The monomer–dimer gas on the checkerboard lattice with two types of bond

The infinite checkerboard lattice has sites A and B in each cell (r₁,r₂). With a bare letter meaning cell 0, the bonds of type 1 are the translates of A–B, A–B(1,0), A–B(0,−1) and A–B(1,−1); those of type 2 are the translates of A–A(1,0) and B–B(0,1). Dimers cover bonds, no two sharing a site, with activity 2z on type 1 and z on type 2, where z = 1. Bound the pressure p = lim (ln Z)/N per site.

Bounds are rounded outwards (lower ones down, upper ones up). Gaps and percentages come from the printed numbers.

By Heilmann–Lieb the matching polynomial's roots are real, with squares x ≤ 4×9 = 36, as a path continues along bonds of total weight at most 9. So p is the mean of g(x) = ½ ln(1 + x), whose derivatives alternate in sign. By Godsil, ⟨xᵏ⟩ counts closed walks of length 2k on the tree of self-avoiding paths, each outward step weighted by its activity over z.

From any site, the paths of 1, 2, … steps weigh 10, 82, 626, 4658, 34386, and the closed walks of 2, 4, … steps 10, 10² + 4×2×8 + 2×9 = 182, 10³ + 2×10×82 + 4×2×8² + 2×9² + 626 = 3940, then 92646 and 2286540.
With four rings of 3 bonds per cell, of total weight 16, the mean first departs from that on the tree of all non-reversing paths at k = 3: 3988 − 6×16/2 = 3940.

For k = 0, 1, …, the moments mₖ = ⟨xᵏ⟩ begin 1, 10, 182, 3940, 92646, 2286540, 58254332, 1517814280. The means of (36 − x)xᵏ begin 26, 178, 2612, 49194, 1048716, 24061108.

A Gauss, Radau or Lobatto rule replaces the spectrum by a few weighted nodes with the same moments up to order K, fixing none, one or both ends of x's range as nodes. The others are the roots of a polynomial that is orthogonal under the weight which vanishes at those ends. The rule integrates a Hermite interpolant of g, whose remainder has one sign, so rules with a node at 0 give lower bounds and the others upper bounds.
K = 1: Lobatto gives (13/18) g(0) + (5/18) g(36), so p ≥ 0.501.
   Gauss gives g(10), so p ≤ 1.199.
K = 2: Radau gives (41/91) g(0) + (50/91) g(91/5), so p ≥ 0.811.
   Radau gives (338/379) g(89/13) + (41/379) g(36) ≈ 0.919 + 0.195, so p ≤ 1.114.
K = 3: Lobatto gives 0.3853 g(0) + 0.5688 g(1306/89) + 0.04593 g(36) ≈ 0 + 0.7827 + 0.0829, so p ≥ 0.865.
   Gauss, from the roots of 41x² − 1060x + 3138, gives 0.6538 g(3.410) + 0.34623 g(22.443) ≈ 0.4851 + 0.5461, so p ≤ 1.032.
K = 4: Radau, from the roots of 1569x² − 52345x + 334493, gives 0.2888 g(0) + 0.4711 g(8.615) + 0.2401 g(24.75) ≈ 0 + 0.533 + 0.390, so p ≥ 0.923.
   Radau, from the roots of 9057x² − 203527x + 483497, gives 0.5912 g(2.700) + 0.3891 g(19.77) + 0.01974 g(36) ≈ 0.387 + 0.590 + 0.036, so p ≤ 1.013.
K = 5: Lobatto, from the roots of 4063x² − 122220x + 670581, gives 0.2607 g(0) + 0.4484 g(7.219) + 0.2824 g(22.86) + 0.008498 g(36) ≈ 0 + 0.472 + 0.448 + 0.015, so p ≥ 0.935.
   Gauss, from the roots of 96601x³ − 3953550x² + 39486697x − 55928810, gives 0.47345 g(1.691) + 0.35003 g(13.103) + 0.17652 g(26.13) ≈ 0.2343 + 0.4632 + 0.2913, so p ≤ 0.989.

Gaps are relative to the last row's midpoint, p ≈ 0.966, and K = 9 is skipped.
K | p ≥ | p ≤ | gap/p
6 | 0.951 | 0.984 | 3.4%
7 | 0.955 | 0.975 | 2.1%
8 | 0.961 | 0.973 | 1.2%
10 | 0.9644 | 0.9691 | 0.49%
11 | 0.9649 | 0.9680 | 0.32%
These rules and 11 exact moments took 1 s. The Mayer series begins 5 − 91/2 + 1970/3 − 46323/4 ≈ −10965, with growing terms. Over a range of z, K = 8 gives:
z | p ≥ | p ≤
1/4 | 0.51331 | 0.51379
1/2 | 0.7219 | 0.7251
1 | 0.961 | 0.973
2 | 1.221 | 1.253
4 | 1.495 | 1.558
10 | 1.867 | 1.988

The covered share of the sites is ρ = ⟨zx/(1 + zx)⟩. Its derivatives in x alternate too, and the rules without the top node are Padé approximants. These are the first few.
ρ ≤ 10z/(1 + 10z) ≤ 0.9091
ρ ≥ 50z/(5 + 91z) ≥ 0.5208
ρ ≤ (410z + 3138z²)/(41 + 1060z + 3138z²) ≤ 0.8370
ρ ≥ (15690z + 237892z²)/(1569 + 52345z + 334493z²) ≥ 0.6528
ρ ≤ (966010z + 21954118z² + 55928810z³)/(96601 + 3953550z + 39486697z² + 55928810z³) ≤ 0.7928
K = 11 gives 0.736 ≤ ρ ≤ 0.750. The Bethe approximation, which ignores rings, gives p ≈ 0.9698, and that lies 0.19% of p above the upper bound.